Torsional levels of diboron tetrachloride

Let φ be the Cl–B–B–Cl dihedral angle of diboron tetrachloride (SMILES ClB(Cl)B(Cl)Cl). In cm⁻¹, on 2π-periodic functions,

H = −F d²/dφ² + V, F = 0.211, V = 325 + 333 cos 2φ + 8 cos 4φ.

V was fitted to MP2/def2-TZVP energies along a relaxed scan (rms error 1 cm⁻¹), and F to the inverse reduced moment of inertia; the rounded numbers define H. Let E₀ < E₁ < … be the levels whose states are even in φ and have period π. Bound the ground level E₀ and the spacings above it, and find what they prove about the shape of diboron tetrachloride. All claims are about this model, not about experiment.

Bounds, including derived ones, the tabulated min U and any figure marked "at least" or "at most", are rounded outwards (lower ones down, upper ones up). Percentages come from the printed numbers.

Between 0° and 90°, V peaks at 0° (666.0). The well at 90° has V = 0.0000 and V″ = 1204.000, so its harmonic quantum is √(2·0.211·1204.000) = 22.5408 and its harmonic ground level 11.2704.

For any S(φ), Barta's inequality with exp S gives E₀ ≥ min U, where U = V − 0.211(S″ + S′²). A cosine series S makes U a polynomial in cos 2φ, whose minimum is checked by Sturm's theorem.

S = −13.24 cos 2φ gives U ≈ 251.024 + 321.825 cos 2φ + 81.976 cos 4φ, with the minimum 11.118 at 84°.

S = −17.0014 cos 2φ − 0.92343 cos 4φ gives a U with the minima 11.23166 at 80° and 11.23168 at 90°.

S = −18.69818 cos 2φ − 1.6050453 cos 4φ − 0.1147098 cos 6φ gives a U with the minima 11.233941 at 77° and 11.233941 at 86°.

cosines in S | best min U found | distance to the upper bound 11.234014, relative to the zero-point energy 11.2 | time
1 | 11.11 | 1.1% | 80 ms
2 | 11.2316 | 0.022% | 100 ms
3 | 11.233940 | 0.00066% | 200 ms

Excited levels need another argument. Keep cos mφ for even m ≤ M. Within the omitted waves H ≥ 0.211m², and only the first 2 of them couple back, so a finite matrix bounds every level from below. That floor passes E₁ only from m ≈ √(55.87/0.211) = 16.3. The upper ends are Ritz values, and the results after this table use M = 48. Rows that would repeat the one above are left out.

M | E₀ | E₁ | time
8 | [−65, 18] | [24, 135] | 4 ms
16 | [−21, 12] | [11, 62] | 6 ms
24 | [11.2324, 11.2344] | [49.8, 56.0] | 9 ms
32 | [11.234013, 11.234014] | [55.87197, 55.87213] | 10 ms
40 | [11.234013, 11.234014] | [55.872076, 55.872077] | 10 ms

In this table Barta's bound with 3 cosines is passed at M = 32. The lowest harmonic level, 11.2704, is too high by at least 0.036.

With E₁ in [55.872076, 55.872077], the spacing E₁ − E₀ is 44.638 to 44.639. The same truncation works in the other sectors, where the bounds are subtracted before rounding. Among sin mφ with even m, the lowest level is 22.394 to 22.395 above E₀. Among cos mφ with odd m, the lowest level is 22.394 to 22.395 above E₀. Among sin mφ with odd m, the lowest level is at most 4×10⁻¹⁰ above E₀. E₀ is about 654.8 below the lowest peak, at 0°.

Gaps and ratios use the printed bounds unless stated. Intermediate decimals and uncertified values are each rounded from full precision.